H₄³⁺ as a square: a lower bound from the local energy of a combination of Slater functions

An electron moves around these fixed nuclei, with positions (x, y, z) in bohr:
  1: charge 1 at (0.9, 0.9, 0)
  2: charge 1 at (−0.9, 0.9, 0)
  3: charge 1 at (−0.9, −0.9, 0)
  4: charge 1 at (0.9, −0.9, 0)
E is the ground-state energy. In atomic units, without the constant repulsion between the nuclei, H = −∇²/2 + V, where V is the sum over the nuclei of −(charge)/(distance from the nucleus). Write Δ for ∇².
A variational calculation with many Gaussians gives E ≈ −2.3109 (computed). The task is to prove a lower bound without a basis set.

Terms that are alike share a coefficient, and are written as sums:
  Σ is over all the nuclei
  Σ_K is over the pairs (1, 2), (1, 4), (2, 3) and (3, 4), 1.8 apart
  Σ_L is over the pairs (1, 3) and (2, 4), 2.5 apart
  Σ_T is over the triples (1, 2, 3), (1, 4, 3), (2, 1, 4) and (2, 3, 4)
Inside a sum, a, b and d are the electron's distances from the first, second and third nucleus. So |∇a| = 1 and Δa = 2/a, and c = ∇a·∇b is the cosine of the angle between the directions to the two nuclei. Also r² = x² + y² + z².

For a positive function P, which may have cusps but no kink across a surface, the local energy of φ = P is
  W = Hφ/φ = V − ΔP/(2P).
For any state ψ, integration by parts gives ⟨ψ|H − W|ψ⟩ = ∫|∇ψ − ψ∇φ/φ|²/2 ≥ 0, so E ≥ inf W (Barta's inequality). If P is a linear combination of fixed functions, W ≥ a given bound is one linear constraint on the coefficients for each point, so the best bound comes from linear programs, and needs no integrals. Only a few constraints are active. Adding a multiple of f to P changes W at the rate ((V − W)f − Δf/2)/P. The sum of these rates, weighted by the active constraints' Lagrange multipliers, is the rate at which the best bound starts to change, so it gives the coefficient's sign. The exception is an f that outgrows P far away, as a negative coefficient would then make P negative. Limits are for ε → 0⁺. Where W diverges, the constraint is that its leading coefficient is not negative, and the rates are those of that coefficient. The rates use the printed coefficients. Multipliers and optimized values are only computed. The multipliers add up to 1, apart from those where W diverges, and negligible ones are left out. “Proved” means that P > 0 and W ≥ the bound were verified for all configurations by interval arithmetic on boxes, with 1/r as a coordinate far away, and with each pole bounded through its coefficient. Proved bounds are rounded down, and the gaps and their percentages come from the bounds and E as printed.

Far away, W tends to −k²/2 if P falls off as exp(−kr), so the bound can only approach E if k ≤ √(−2E) ≈ 2.15. Start with equal orbitals on all the nuclei, P = Σ(exp(−1.8a)). At a nucleus, W has a pole with coefficient 1.8/P minus the charge. For one nucleus of each kind:
  nucleus 1: P ≈ 1.089, coefficient 0.653
No pole is negative, and E ≥ −3.35 is proved, which leaves a gap of 1.0 to the computed E. W is lowest at (0, 0, 0), 1.3 from nuclei 1, 2, 3 and 4, which is constraint (1).

Each new term comes from a scan of simple ones, with exponents and constants sized from the variational calculation. Every candidate in turn is added, with all the coefficients roughly optimized, and is set aside if that fails or makes them very large. One of the rest is picked by how close its bound comes to the computed E, with a penalty for a long formula. The other candidates shown are sampled afterwards, favouring those that gain, but leaving out any that beat it or nearly tie. Pairs of the candidates shown are tried too, though some may be skipped. A pair is kept only if it looks clearly better than those tried that include the term picked and have no tiny coefficient. The search also tries dropping a term that it added earlier. These tries are reported only when they are adopted.

Round 1. About 45 candidates are tried for a term βf, including these:
  f = Σ_K(exp(−0.9a − 0.9b)), Δf = Σ_K((−1.8/a − 1.8/b + 1.62(1 + c)) exp(−0.9a − 0.9b)).
  f = Σ_T(exp(−0.6a − 0.6b − 0.6d)).
  f = Σ_T(abd exp(−0.6a − 0.6b − 0.6d)). It outgrows P far away, so β ≥ 0.
  f = Σ_K(ab exp(−0.9a − 0.9b)), Δf = Σ_K((2a/b + 2b/a − 1.8a(2 + c) − 1.8b(2 + c) + 2c + 1.62ab(1 + c)) exp(−0.9a − 0.9b)). It outgrows P far away, so β ≥ 0.
  f = Σ_K(b² exp(−1.8a) + a² exp(−1.8b)), Δf = Σ_K((6 − 3.6b²/a + 3.24b² − 7.2bc) exp(−1.8a) + (6 − 3.6a²/b + 3.24a² − 7.2ac) exp(−1.8b)). It outgrows P far away, so β ≥ 0.
With all the coefficients optimized again:
  f | rate at (1) | best β | bound
  Σ_K(exp(−0.9a − 0.9b)) | 0.81 | 8.9 | −2.62
  Σ_T(exp(−0.6a − 0.6b − 0.6d)) | 1.4 | 3.9 | −2.40
  Σ_T(abd exp(−0.6a − 0.6b − 0.6d)) | 1.4 | 0.30 | −3.11
  Σ_K(ab exp(−0.9a − 0.9b)) | 1.6 | 0.46 | −2.95
  Σ_K(b² exp(−1.8a) + a² exp(−1.8b)) | −6 | no gain (meaning under about 1% of what is left to gain)
Keep Σ_T(exp(−0.6a − 0.6b − 0.6d)), so that P = Σ(exp(−1.8a)) + β Σ_T(exp(−0.6a − 0.6b − 0.6d)).
With β = 4, E ≥ −2.4 is proved, which leaves a gap of 0.089.
At the optimum, the active constraint is:
  (1) (1.4, 0.4, 0), 0.71 from nucleus 1: multiplier 1

Round 2. About 45 candidates are tried for a term γf, including these:
  f = Σ(a² exp(−1.8a)), Δf = Σ((6 − 10.8a + 3.24a²) exp(−1.8a)). It outgrows P far away, so γ ≥ 0.
  f = Σ_L(exp(−0.9a − 0.9b)), Δf = Σ_L((−1.8/a − 1.8/b + 1.62(1 + c)) exp(−0.9a − 0.9b)).
  f = Σ_K((a − b) exp(−1.8a) + (b − a) exp(−1.8b)), Δf = Σ_K((2/a − 2/b − 7.2 + 3.6b/a + 3.24a − 3.24b + 3.6c) exp(−1.8a) + (−2/a + 2/b − 7.2 + 3.6a/b − 3.24a + 3.24b + 3.6c) exp(−1.8b)).
  f = Σ(a² exp(−3a)), Δf = Σ((6 − 18a + 9a²) exp(−3a)).
  f = Σ(a³ exp(−1.8a)), Δf = Σ((12a − 14.4a² + 3.24a³) exp(−1.8a)). It outgrows P far away, so γ ≥ 0.
With all the coefficients optimized again:
  f | rate at (1) | best γ | bound
  Σ(a² exp(−1.8a)) | −0.099 | no gain
  Σ_L(exp(−0.9a − 0.9b)) | −0.011 | −5.0 | −2.368
  Σ_K((a − b) exp(−1.8a) + (b − a) exp(−1.8b)) | 0.32 | 0.093 | −2.351
  Σ(a² exp(−3a)) | 0.076 | 0.41 | −2.380
  Σ(a³ exp(−1.8a)) | −0.44 | no gain
Keep Σ_K((a − b) exp(−1.8a) + (b − a) exp(−1.8b)), so that P = Σ(exp(−1.8a)) + β Σ_T(exp(−0.6a − 0.6b − 0.6d)) + γ Σ_K((a − b) exp(−1.8a) + (b − a) exp(−1.8b)).
With γ = 0.093 and β = 1.65, E ≥ −2.353 is proved, which leaves a gap of 0.042.
At the optimum, the active constraints are:
  (1) (0, 1.5, 0), 1.1 from nuclei 1 and 2: multiplier 0.6
  (2) (0.6, 0, 0.8), 1.2 from nuclei 1 and 4: multiplier 0.24
  (3) (1.16, 1.16, 0), 0.37 from nucleus 1: multiplier 0.16

Round 3. About 40 candidates are tried for a term δf, including these:
  f = Σ_L(exp(−3a − 3b)), Δf = Σ_L((−6/a − 6/b + 18 + 18c) exp(−3a − 3b)).
  f = Σ(a exp(−1.8a)), Δf = Σ((2/a − 7.2 + 3.24a) exp(−1.8a)). It outgrows P far away, so δ ≥ 0.
  f = Σ_T((a + b + d) exp(−0.6a − 0.6b − 0.6d)). It outgrows P far away, so δ ≥ 0.
  f = Σ_L(exp(−0.9a − 1.8b) + exp(−1.8a − 0.9b)), Δf = Σ_L((−1.8/a − 3.6/b + 4.05 + 3.24c) exp(−0.9a − 1.8b) + (−3.6/a − 1.8/b + 4.05 + 3.24c) exp(−1.8a − 0.9b)).
  f = Σ_L(exp(−1.5a − 1.5b)), Δf = Σ_L((−3/a − 3/b + 4.5 + 4.5c) exp(−1.5a − 1.5b)).
  f = Σ_K(ab exp(−1.5a − 1.5b)), Δf = Σ_K((2a/b + 2b/a − 6a − 6b + 2c + 4.5ab − 3ac − 3bc + 4.5abc) exp(−1.5a − 1.5b)).
With all the coefficients optimized again:
  f | rates at (1), (2), (3) | weighted sum | best δ | bound
  Σ_L(exp(−3a − 3b)) | −0.00049, −0.00068, −0.00088 | −0.00060 | −9.5 | −2.348
  Σ(a exp(−1.8a)) | 0.27, 0.075, −0.56 | 0.090 | 0.026 | −2.350
  Σ_T((a + b + d) exp(−0.6a − 0.6b − 0.6d)) | 0.33, 0.46, −1.0 | 0.15 | 0.024 | −2.350
  Σ_L(exp(−0.9a − 1.8b) + exp(−1.8a − 0.9b)) | −0.050, −0.0068, −0.049 | −0.039 | −0.43 | −2.338
  Σ_L(exp(−1.5a − 1.5b)) | −0.017, 0.00058, −0.026 | −0.014 | −1.4 | −2.339
  Σ_K(ab exp(−1.5a − 1.5b)) | 0.11, 0.062, −0.083 | 0.068 | 0.44 | −2.333
Keep Σ_K(ab exp(−1.5a − 1.5b)), so that P = Σ(exp(−1.8a)) + β Σ_T(exp(−0.6a − 0.6b − 0.6d)) + γ Σ_K((a − b) exp(−1.8a) + (b − a) exp(−1.8b)) + δ Σ_K(ab exp(−1.5a − 1.5b)).
With δ = 0.44, γ = 0.074 and β = 1.8, E ≥ −2.334 is proved, which leaves a gap of 0.023.

Round 4. So far k = 1.8. Try other values in P = Σ(exp(−ka)) + β Σ_T(exp(−ka/3 − kb/3 − kd/3)) + γ Σ_K((a − b) exp(−ka) + (b − a) exp(−kb)) + δ Σ_K(ab exp(−1.5a − 1.5b)), with k/3 rounded up to two digits, optimizing the coefficients for each:
  k = 1.5: −2.4896
  k = 1.7: −2.3686
  k = 1.8: −2.3333
  k = 2: −2.4615
  k = 2.1: −2.5850
So k stays at 1.8.

Round 5. About 40 candidates are tried for a term ηf, including these:
  f = Σ(a exp(−1.8a)). It outgrows P far away, so η ≥ 0.
  f = Σ(exp(−3a)), Δf = Σ((9 − 6/a) exp(−3a)).
  f = Σ(a² exp(−1.8a)). It outgrows P far away, so η ≥ 0.
  f = Σ_K((a² − b²) exp(−6a) + (b² − a²) exp(−6b)), Δf = Σ_K((−36a + 12b²/a + 36a² − 36b² + 24bc) exp(−6a) + (12a²/b − 36b − 36a² + 24ac + 36b²) exp(−6b)).
  f = Σ_K((a + b) exp(−0.9a − 0.9b)), Δf = Σ_K((2/a − 1.8(a + b)/a + 2/b − 1.8(a + b)/b − 3.6(1 + c) + 1.62(1 + c)(a + b)) exp(−0.9a − 0.9b)). It outgrows P far away, so η ≥ 0.
  f = Σ_K((a² − b²) exp(−3a) + (b² − a²) exp(−3b)), Δf = Σ_K((−18a + 6b²/a + 9a² − 9b² + 12bc) exp(−3a) + (6a²/b − 18b − 9a² + 12ac + 9b²) exp(−3b)).
  f = Σ_L(exp(−3a − 3b)).
With all the coefficients optimized again:
  f | best η | bound
  Σ(a exp(−1.8a)) | no gain
  Σ(exp(−3a)) | 0.017 | −2.3324
  Σ(a² exp(−1.8a)) | no gain
  Σ_K((a² − b²) exp(−6a) + (b² − a²) exp(−6b)) | −0.00032 | −2.3326
  Σ_K((a + b) exp(−0.9a − 0.9b)) | no gain
  Σ_K((a² − b²) exp(−3a) + (b² − a²) exp(−3b)) | −0.0021 | −2.3329
  Σ_L(exp(−3a − 3b)) | −7.3 | −2.3309
Keep Σ_L(exp(−3a − 3b)), so that P = Σ(exp(−1.8a)) + β Σ_T(exp(−0.6a − 0.6b − 0.6d)) + γ Σ_K((a − b) exp(−1.8a) + (b − a) exp(−1.8b)) + δ Σ_K(ab exp(−1.5a − 1.5b)) + η Σ_L(exp(−3a − 3b)).
With η = −7, δ = 0.4, γ = 0.075 and β = 1.8, E ≥ −2.332 is proved, which leaves a gap of 0.021.
At the optimum, the active constraints are:
  (1) (1.3, 0, 0), 0.98 from nuclei 1 and 4: multiplier 0.79
  (2) (0.55, 0.55, 0.61), 0.79 from nucleus 1: multiplier 0.13
  (3) (0, 0, 0), 1.3 from nuclei 1, 2, 3 and 4: multiplier 0.07
  (4) (0.66, 0.66, 0), 0.34 from nucleus 1: multiplier 0.01
  (5) (0.9 + ε, 0.9, 0), on nucleus 1: the coefficient of 1/ε in W, multiplier 0.38

Round 6. About 35 candidates are tried for a term ζf, including these:
  f = Σ_L((a + b) exp(−0.9a − 0.9b)), Δf = Σ_L((2/a − 1.8(a + b)/a + 2/b − 1.8(a + b)/b − 3.6(1 + c) + 1.62(1 + c)(a + b)) exp(−0.9a − 0.9b)). It outgrows P far away, so ζ ≥ 0.
  f = Σ(exp(−1.8a)/(3 + a)), Δf = Σ((−3.6/(a(3 + a)) + 3.24/(3 + a) − 2/(a(3 + a)²) + 3.6/(3 + a)² + 2/(3 + a)³) exp(−1.8a)).
  f = Σ_L(exp(−0.9a − 0.9b)/(a + b)), Δf = Σ_L((−1.8/(a(a + b)) − 1.8/(b(a + b)) + 1.62(1 + c)/(a + b) − 2/(a(a + b)²) − 2/(b(a + b)²) + 3.6(1 + c)/(a + b)² + 4(1 + c)/(a + b)³) exp(−0.9a − 0.9b)).
  f = Σ(a² exp(−1.8a)). It outgrows P far away, so ζ ≥ 0.
With all the coefficients optimized again:
  f | rates at (1), (2), (3), (4), (5) | weighted sum | best ζ | bound
  Σ_L((a + b) exp(−0.9a − 0.9b)) | 0.018, 0.027, −0.0074, −0.40, −0.20 | −0.063 | no gain
  Σ(exp(−1.8a)/(3 + a)) | −0.079, −0.063, −0.11, 0.14, 0.27 | 0.026 | 0.74 | −2.3265
  Σ_L(exp(−0.9a − 0.9b)/(a + b)) | −0.015, 0.0075, 0.082, 0.038, 0.00054 | −0.0045 | −0.22 | −2.3303
  Σ(a² exp(−1.8a)) | 0.013, −0.12, −0.024, −1.3, −0.24 | −0.11 | no gain
Keep Σ(exp(−1.8a)/(3 + a)), so that P = Σ(exp(−1.8a)) + β Σ_T(exp(−0.6a − 0.6b − 0.6d)) + γ Σ_K((a − b) exp(−1.8a) + (b − a) exp(−1.8b)) + δ Σ_K(ab exp(−1.5a − 1.5b)) + η Σ_L(exp(−3a − 3b)) + ζ Σ(exp(−1.8a)/(3 + a)).
With ζ = 0.8, η = −10, δ = 0.63, γ = 0.108 and β = 2.105, E ≥ −2.3268 is proved, which leaves a gap of 0.016.

In all, P = Σ(exp(−1.8a)) + 2.105 Σ_T(exp(−0.6a − 0.6b − 0.6d)) + 0.108 Σ_K((a − b) exp(−1.8a) + (b − a) exp(−1.8b)) + 0.63 Σ_K(ab exp(−1.5a − 1.5b)) − 10 Σ_L(exp(−3a − 3b)) + 0.8 Σ(exp(−1.8a)/(3 + a))
gives E ≥ −2.3268. The gap is 0.69% of the binding energy, −E.